Spectral gap of a quantum graph with nine vertices and 16 wires

The wires are BC, EF, EG, FG, FI, GI of length 1; CD, DH, EH of length 2; AD, BE, GH of length 3; AB, AC, AI, CH of length 4. The Hamiltonian is −d²/dx², with ψ continuous and outgoing slopes that add up to zero at each vertex, so λ₁ = 0. Bound the gap λ₂. Does deleting a wire raise it or lower it?

Bounds are rounded outwards (lower ones down, upper ones up). Percentages and ratios come from the printed bounds.

No single cut disconnects the graph, so rearrangement compares it with a ring of the same length 37: λ₂ ≥ 4π²/1369 ≥ 0.0288.

From above, take ψ linear on each wire, with A = −9, B = −6, C = −7, D = −5, E = 10, F = 12, G = 12, H = 5, I = 11.

wire | ℓ | ∫ψ′² | ∫ψ | ∫ψ²
AB | 4 | 9/4 | −30 | 228
AC | 4 | 1 | −32 | 772/3
AD | 3 | 16/3 | −21 | 151
AI | 4 | 100 | 4 | 412/3
BC | 1 | 1 | −13/2 | 127/3
BE | 3 | 256/3 | 6 | 76
CD | 2 | 2 | −12 | 218/3
CH | 4 | 36 | −4 | 52
DH | 2 | 50 | 0 | 50/3
EF | 1 | 4 | 11 | 364/3
EG | 1 | 4 | 11 | 364/3
EH | 2 | 25/2 | 15 | 350/3
FG | 1 | 0 | 12 | 144
FI | 1 | 1 | 23/2 | 397/3
GH | 3 | 49/3 | 51/2 | 229
GI | 1 | 1 | 23/2 | 397/3
all | 37 | 1287/4 | 2 | 6091/3

With its mean removed, λ₂ ≤ (1287/4)/(6091/3 − 2²/37) = 10989/69340 ≤ 0.1585.

On all such functions, ∫ψ′² − 0.15∫ψ² has the diagonal (0.3333, 1.183, 1.45, 0.9833, 2.483, 2.85, 3.033, 1.033, 1.95) and the off-diagonals −1.025 for ℓ = 1, −0.55 for ℓ = 2, −0.4083 for ℓ = 3 and −0.35 for ℓ = 4. Of its pivots 0.333, 0.816, −1.29, 2.52, 2.46, 2.42, 1.73, 0.839, 0.134, one is negative, so these functions' gap exceeds 0.15. The rest of a general ψ vanishes at the vertices, adds its energy without a cross term, and costs at least π²/16. By Cauchy–Schwarz, 1/λ₂ ≤ 1/0.15 + 16/π², so λ₂ ≥ 0.1206. Dividing the wires into equal elements, the same two arguments give:

length | nodes | lower | upper | width/upper | time
1 | 30 | 0.1438 | 0.1461 | 1.6% | 3 ms
1/2 | 67 | 0.14417 | 0.14471 | 0.37% | 6 ms
1/4 | 141 | 0.14424 | 0.14438 | 0.097% | 20 ms
1/8 | 289 | 0.144262 | 0.144296 | 0.024% | 70 ms

On a wire of length ℓ, a solution of energy k² is fixed by its end values, which allows an exact count. The number of levels below k² is Σ⌊kℓ/π⌋ plus the number of negative Gaussian pivots of the vertex matrix with diagonal Σ cot kℓ and off-diagonals −1/sin kℓ.

Here every kℓ is below π, so only the pivots count.

k | pivots, A to I | count
0.37982 | 0.615, 1.39, −11.5, 5.09, 6.38, 6.38, 4.53, 1.74, 0.00028 | 1
0.37983 | 0.615, 1.39, −11.5, 5.08, 6.38, 6.38, 4.53, 1.74, −0.00014 | 2

The count alone gives 0.1442632 ≤ λ₂ ≤ 0.1442709, and its lower bound is 5.0 times the first one.

Deleting a wire removes both a connection and some length. The same count is repeated for each wire.

deleted | trial ψ at its vertices | new λ₂ ≥ | new λ₂ ≤ | change of midpoint
AI | −9, 11 | 0.10177 | 0.10178 | −29%
BE | −6, 10 | 0.10238 | 0.10239 | −29%
CH | −7, 5 | 0.12778 | 0.12779 | −11%
DH | −5, 5 | 0.10306 | 0.10307 | −29%
GH | 12, 5 | 0.14721 | 0.14722 | +2.0%
EH | 10, 5 | 0.13662 | 0.13663 | −5.3%
AD | −9, −5 | 0.14166 | 0.14167 | −1.8%
AB | −9, −6 | 0.15752 | 0.15753 | +9.2%
AC | −9, −7 | 0.16625 | 0.16626 | +15%
CD | −7, −5 | 0.14399 | 0.14400 | −0.19%
EF | 10, 12 | 0.14913 | 0.14914 | +3.4%
EG | 10, 12 | 0.14893 | 0.14894 | +3.2%
BC | −6, −7 | 0.12811 | 0.12812 | −11%
FI | 12, 11 | 0.15009 | 0.15010 | +4.0%
GI | 12, 11 | 0.14930 | 0.14931 | +3.5%
FG | 12, 12 | 0.15303 | 0.15304 | +6.1%

Among these, the largest rise is 15%, for AC, and the largest fall is 29%, for AI.